Ground-state conditions on ⟨Z⟩ for the mixed-field Ising model on the bilayer square lattice, J = (0.5, −1), g = 1.5, h = 2.5

Spins 1/2 with Pauli matrices X, Y, Z sit on the infinite bilayer square lattice. Its 2D cell has two sites (A1, A2), and A1(1,0) is A1 shifted by (1,0) cells. Each cell's five bonds form two symmetry classes:
class 1, J₁ = 0.5: A1–A1(1,0), A1–A1(0,1), A2–A2(1,0), A2–A2(0,1) (in a layer, making separate nets)
class 2, J₂ = −1: A1–A2 (rungs, making dimers)
H = Σ J ZᵢZⱼ − h Σ Xᵢ − g Σ Zᵢ counts each bond once, with g = 1.5 and h = 2.5. Bound m, the mean of ⟨Z⟩ over the sites, from both sides, for every periodic state that has the least energy per site, e.

Bounds and ranges are rounded outwards (lower ends down, upper ends up). Widths and percentages come from the printed numbers.

Let z₁, z₂ be the means of ⟨ZZ⟩ over each class, x that of ⟨X⟩ over the sites and m that of ⟨Z⟩ over the sites. Then e = z₁ − 0.5 z₂ − 2.5 x − 1.5 m. A ground state is stationary, ⟨[H, O]⟩ = 0 for any local O. It is also stable, ⟨P†[H, P]⟩ ≥ 0, as no local operator P can lower its energy (Bratteli–Kishimoto–Robinson). Both conditions are linear in the state, so they survive averaging over symmetries.

Call A1 site 0 and its neighbours A1(1,0), A1(−1,0), A1(0,1), A1(0,−1), A2 sites 1 to 5. Then
  [H, Z₀]/2i = 2.5 Y₀
  [H, Y₀]/2i = 1.5 X₀ − 2.5 Z₀ − 0.5 X₀Z₁ − 0.5 X₀Z₂ − 0.5 X₀Z₃ − 0.5 X₀Z₄ + X₀Z₅
For P = aZ₀ + ibY₀, stability reads a²(2.5 x) + 2ab(2.5) + b²(1.5 m + 2.5 x − 2z₁ + z₂) ≥ 0 for all real a and b. In particular a = ±b gives 5x + 1.5 m − 2z₁ + z₂ + 5 ≥ 0 and 5x + 1.5 m − 2z₁ + z₂ − 5 ≥ 0.
Stationarity of Y₀Z₁, with equivalent strings merged, is
  −0.5 x + 1.5 ⟨X₀Z₁⟩ + 2.5 ⟨Y₀Y₁⟩ − 2.5 z₁ − 0.5 ⟨X₀Z₁Z₂⟩ − ⟨X₀Z₁Z₃⟩ + ⟨X₀Z₁Z₅⟩ = 0.

Any state bounds e from above. These repeat a unit along the given cell vectors, perhaps with commuting or disjoint gates on top, so that interval arithmetic can evaluate them on the infinite lattice.
optimized unit | repeated by | e ≤
two unentangled spins | (1,0) (0,1) | −2.8112
two spins with 5 commuting gates exp(−iθSᶻSᶻ), one a bond, in local axes | (1,0) (0,1) | −2.8761
one 16-site cluster | (2,−2) (1,3) | −2.8686
one 16-site cluster joined by four 4-site gates | (2,2) (2,−2) | −2.8812

The matrix ⟨P†Q⟩ over any list of operators is positive semidefinite in every state. A ground state averaged over symmetries keeps its energy, so entries can be equated under translations and 16 point operations, and many vanish or coincide by spin symmetries and time reversal. Optimizing over the remaining entries, or moments, is a semidefinite program, whose dual certificate is verified in interval arithmetic. The list is centred on A1, with 1 included, and reach is the sum of an operator's sites' distances from the centre, in bonds. This positivity uses X, Y, Z to reach 3 (114); H's own bond strings to reach 5 (65); other Pauli strings on bonds to reach 1 (40). Stability uses X, Y, Z to reach 2 (54); bond strings to reach 1 (45). The equations come from those short products O of two listed operators whose commutator needs no new moment. Each row minimizes and maximizes m, and also e where no trial energy is assumed.
row | constraints | moments | equations | m | width, of the possible 2 | e | seconds for m
1 | positivity, and e at most the unentangled state's | 611 | 0 | 0.169 to 0.543 | 19% | ≥ −2.8851 | 2
2 | positivity, and e at most the best trial state's | 611 | 0 | 0.316 to 0.403 | 4.4% | ≥ −2.8851 | 2
3 | positivity and stationarity, with no trial state | 611 | 30 | −0.621 to 0.411 | 52% | −2.8850 to 3.1136 | 1
4 | row 3, and stability for P on one site | 611 | 30 | 0.310 to 0.372 | 3.1% | −2.8850 to −2.8086 | 1
5 | row 3, and stability for sums of one-site operators | 647 | 40 | 0.347 to 0.365 | 0.90% | −2.8850 to −2.8688 | 2
6 | row 5, with bond strings in those sums | 1314 | 149 | 0.357 to 0.365 | 0.40% | −2.8849 to −2.8812 | 5
7 | row 6 without stationarity | 1314 | 0 | 0.350 to 0.366 | 0.80% | −2.8851 to −2.8804 | 4
8 | row 6, and e at most the best trial state's | 1314 | 149 | 0.357 to 0.365 | 0.40% | ≥ −2.8849 | 4
9 | row 8 with longer lists | 2600 | 292 | 0.359 to 0.363 | 0.20% | ≥ −2.8843 | 32

Row 9 takes other Pauli strings on bonds to reach 3 (200) for positivity and X, Y, Z to reach 3 (114) for stability. The trial energy alone (row 2) leaves a window of 0.087, stability and stationarity alone (row 6) leave 0.008, and together (row 8) they leave 0.008.

The rows' certificates aren't printed. Row 9 gives the best lower bound on e, and a trial state the best upper one. So −2.8843 ≤ e ≤ −2.8812, which is 0.0700 to 0.0731 below the unentangled state's −2.8112. Diagonalizing 16 sites with periods (2,2) (2,−2) gives an uncertified −2.8872, which the lower bound rules out for the infinite lattice.
The result is 0.359 ≤ m ≤ 0.363, from row 9. The unentangled state has 0.402, which is ruled out, and the best trial state has 0.365, which is ruled out. Row 8 also bounds other symmetry-averaged means:
mean | proved range
z₁ | 0.035 to 0.058
z₂ | 0.290 to 0.303
x | 0.892 to 0.900
ZZ on A1–A1(1,1) (2 steps apart) | 0.144 to 0.170
ZZ on A1–A2(1,0) (2 steps apart) | 0.072 to 0.099
ZZ on A1–A2(1,1) (3 steps apart) | 0.136 to 0.166

At other fields, row 6 needs no trial state to give:
h | m | e | width of e's range, relative to its lower end
1 | 0.145 to 0.517 | −1.7408 to −1.5972 | 8.2%
1.5 | 0.287 to 0.453 | −2.0482 to −2.0053 | 2.1%
2 | 0.366 to 0.405 | −2.4469 to −2.4359 | 0.45%
3 | 0.327 to 0.330 | −3.3389 to −3.3373 | 0.048%
3.5 | 0.299 to 0.301 | −3.8028 to −3.8020 | 0.021%
4.5 | 0.253 to 0.254 | −4.7495 to −4.7492 | 0.0063%